Ranking 4 shapes of H₆⁵⁺

Shape I: Sites 1–6 are fixed at (0,0,1), (0,2,1), (1,1,0), (2,0,1), (2,2,1) and (3,3,2), in units of 1.6/√3.
Shape II: Sites 1–6 are fixed at (0,1,1), (1,0,0), (2,1,1), (3,2,0), (3,4,0) and (4,3,1), in units of 1.6/√3.
Shape III: Sites 1–6 are fixed at (0,1,0), (0,1,2), (1,0,1), (1,2,1), (2,1,0) and (3,2,1), in units of 1.6/√3.
Shape IV: Sites 1–6 are fixed at (0,1,1), (1,0,0), (1,2,2), (2,1,1), (3,0,2) and (3,2,2), in units of 1.6/√3.
Each site holds a proton. An electron in ℝ³ has H = −½Δ − Σ Zᵢ/rᵢ in atomic units, Zᵢ being the 6 charges and rᵢ its distances to them. How do I, II, III and IV rank by the ground energy E, and by E + U with the nuclear repulsion U?

Bounds are rounded outwards (lower ones down, upper ones up). Differences and the percentage come from the printed bounds.

First, each one's point group, its repulsion, and the upper bound from an atomic orbital exp(−Zᵢrᵢ) on the best site:
I (Cs): U = 5/1.6 + 4/√(10.24/3) + 2/√(20.48/3) + 2/√(28.16/3) + 1/3.2 + 1/√(48.64/3) is in [7.2691, 7.2692]. Site 3 feels the potential 4/1.6 + 1/3.2 ≈ 2.81, and gives E ≤ −3.04.
II (C₂): U = 5/1.6 + 2/√(10.24/3) + 2/√(20.48/3) + 2/√(28.16/3) + 2/√(48.64/3) + 2/√(51.2/3) is in [6.6066, 6.6067]. Site 3 feels the potential 2/1.6 + 1/1.85 + 1/2.61 + 1/3.06 ≈ 2.50, and gives E ≤ −2.81.
III (C₁): U = 7/1.6 + 4/√(10.24/3) + 2/√(20.48/3) + 2/√(28.16/3) is in [7.9583, 7.9584]. Site 4 feels the potential 3/1.6 + 2/1.85 ≈ 2.96, and gives E ≤ −3.18.
IV (C₁): U = 6/1.6 + 3/√(10.24/3) + 3/√(20.48/3) + 2/√(28.16/3) + 1/3.2 is in [7.4872, 7.4873]. Site 4 feels the potential 4/1.6 + 1/1.85 ≈ 3.04, and gives E ≤ −3.23.

By Lieb's monotonicity theorem, E can't fall if none of the 15 distances shrinks.
E(III) ≤ E(II): sending III's sites 1–6 to II's 1, 3, 2, 4, 6, 5 stretches R₁₄ from 1.6 to 3.06, R₁₅ from 1.85 to 4.13, R₁₆ from 3.06 to 4.03, R₃₄ from 1.85 to 2.61, R₃₅ from 1.6 to 4.03 and R₃₆ from 2.61 to 4.13.

Write E = −k²/2. Relative to −½Δ + k²/2, each k/rᵢ has the eigenvalue 1/n on the nth shell of Sturmians (hydrogen orbitals with exponent k) about its site. Raising these to 1/(N+1) past shell N can only strengthen the attraction, and dropping them only weaken it, so finite matrices enclose E (Birman–Schwinger). The table has these enclosures, and how many of the 6 pairs they order.
N | I | II | III | IV | by E | by E+U | time
2 | [−4.07, −2.37] | [−3.94, −2.03] | [−4.17, −2.60] | [−4.07, −2.38] | 0 | 0 | 0.1 s
4 | [−3.56, −3.32] | [−3.23, −2.87] | [−3.78, −3.64] | [−3.59, −3.43] | 5 | 4 | 0.2 s
6 | [−3.518, −3.477] | [−3.158, −3.096] | [−3.755, −3.729] | [−3.566, −3.539] | 6 | 6 | 0.5 s
8 | [−3.511, −3.495] | [−3.148, −3.127] | [−3.750, −3.738] | [−3.561, −3.547] | 6 | 6 | 2.5 s

With the best bounds above, the differences in E are IV − III in [0.177, 0.203], I − IV in [0.036, 0.066] and II − I in [0.347, 0.384]. So III < IV < I < II. The widest enclosure is 3.6% of the least difference between III and II, 0.59. The single orbitals wrongly put IV below III. The differences in E + U are I − II in [0.278, 0.316], IV − I in [0.152, 0.183] and III − IV in [0.268, 0.295]. So II < I < IV < III.